Three strictly correlated electrons in a dot of 14 squares

In the continuous plane, the density ρ is constant on unit squares, listed with their lowest corners: A (1,0) 0.35, B (1,1) 0.25, C (2,1) 0.15, D (3,1) 0.25, E (0,2) 0.1, F (1,2) 0.2, G (2,2) 0.25, H (3,2) 0.15, J (4,2) 0.3, K (1,3) 0.3, L (2,3) 0.25, M (3,3) 0.1, P (4,3) 0.1, Q (2,4) 0.25. Pairs at distance d repel with w = 1/d. V is the least mean repulsion of any plan, a joint distribution of the 3 positions with density ρ.

Bounds on V are rounded outwards (lower ones down, upper ones up). Gaps come from the printed numbers.

With ∫rρ = (7.5, 7.4) and ∫r²ρ = 44.90, the mean d² of a pair is at most (44.90 − 111.01/3) ≈ 7.90, which would need a fixed centre of mass. As w is falling and convex in d², V ≥ 1.067.

A plan on cell centres becomes a continuous one, with the same distances, when all particles slide together across their cells. This one gives V ≤ 1.221:
probability | cells | d² | repulsion, rounded
0.05 | AFM | 4, 13, 5 | 0.500 + 0.277 + 0.447 = 1.224
0.15 | AGQ | 5, 17, 4 | 0.447 + 0.243 + 0.500 = 1.190
0.15 | AHK | 8, 9, 5 | 0.354 + 0.333 + 0.447 = 1.134
0.1 | BDL | 4, 5, 5 | 0.500 + 0.447 + 0.447 = 1.394
0.15 | BJL | 10, 5, 5 | 0.316 + 0.447 + 0.447 = 1.210
0.05 | CJK | 5, 5, 10 | 0.447 + 0.447 + 0.316 = 1.210
0.1 | CKP | 5, 8, 9 | 0.447 + 0.354 + 0.333 = 1.134
0.05 | DFM | 5, 4, 5 | 0.447 + 0.500 + 0.447 = 1.394
0.1 | DFQ | 5, 10, 5 | 0.447 + 0.316 + 0.447 = 1.210
0.1 | EGJ | 4, 16, 4 | 0.500 + 0.250 + 0.500 = 1.250

For a lower bound, take any plan and round each coordinate up or down at random, independently and without bias, to a mesh of spacing h. That adds a variance of h²/6 on average, so if w″ ≤ κ the repulsion rises by at most κh²/6 for each pair and axis, or κh² in all. Lowering 1/d to (3c² − d²)/(2c³) for d < c makes κ = 2/c³. Whatever the plan, each cell's weight goes equally to its corners, giving node occupations m. So for any potential u on the nodes, the rounded plan costs at least the mesh bound, Σmu + min(repulsion − Σu), minimized over all their configurations. For h = 1 and c = 2.6, with an optimal u rounded:
y = 0, x = 1, 2: m = 0.0875, 0.0875; u = 0.002, 0.058
y = 1, x = 1, 2, 3, 4: m = 0.15, 0.1875, 0.1, 0.0625; u = 0.129, 0.253, 0.241, 0.106
y = 2, x = 0, 1, 2, 3, 4, 5: m = 0.025, 0.1375, 0.2125, 0.2, 0.175, 0.075; u = 0.058, 0.253, 0.377, 0.388, 0.241, 0.059
y = 3, x = 0, 1, 2, 3, 4, 5: m = 0.025, 0.15, 0.25, 0.1875, 0.1625, 0.1; u = 0.058, 0.253, 0.388, 0.378, 0.242, 0.059
y = 4, x = 1, 2, 3, 4, 5: m = 0.075, 0.2, 0.15, 0.05, 0.025; u = 0.117, 0.241, 0.253, 0.118, 0
y = 5, x = 2, 3: m = 0.0625, 0.0625; u = 0.059, 0.059
Rounded down, Σmu is 0.7040 and the minimum is 0.3735, with particles at (2, 1), (1, 3) and (4, 3).

Finer meshes, with upper bounds from sliding plans across cells of side h (the best of which stands for V in gap/V), give
h | nodes | c | mesh bound | κh², rounded up | V ≥ | V ≤ | gap/V | time
1 | 25 | 2.6 | 1.077 | 0.114 | 0.963 | 1.221 | 22% | 0.02 s
1/2 | 77 | 2.3 | 1.133 | 0.042 | 1.091 | 1.183 | 7.8% | 0.1 s
1/3 | 157 | 2.3 | 1.139 | 0.019 | 1.120 | 1.175 | 4.7% | 0.5 s
1/4 | 265 | 2.2 | 1.148 | 0.012 | 1.136 | 1.173 | 3.2% | 2 s

Averages over the finest plan (uncertified):
one electron in | the others' centre | nearest neighbour
A, around (1.5, 0.5) | (2.8, 3.1) | 2.5
B, around (1.5, 1.5) | (3.2, 2.9) | 2.3
C, around (2.5, 1.5) | (2.6, 3.3) | 2.2
D, around (3.5, 1.5) | (2.0, 3.1) | 2.3
E, around (0.5, 2.5) | (3.0, 2.5) | 2.5
F, around (1.5, 2.5) | (3.1, 2.5) | 2.2
G, around (2.5, 2.5) | (2.4, 2.4) | 2.2
H, around (3.5, 2.5) | (1.6, 2.1) | 2.2
J, around (4.5, 2.5) | (1.9, 2.4) | 2.5
K, around (1.5, 3.5) | (3.0, 2.0) | 2.2
L, around (2.5, 3.5) | (2.5, 1.8) | 2.2
M, around (3.5, 3.5) | (1.9, 1.9) | 2.3
P, around (4.5, 3.5) | (1.8, 2.2) | 2.6
Q, around (2.5, 4.5) | (2.5, 1.8) | 2.4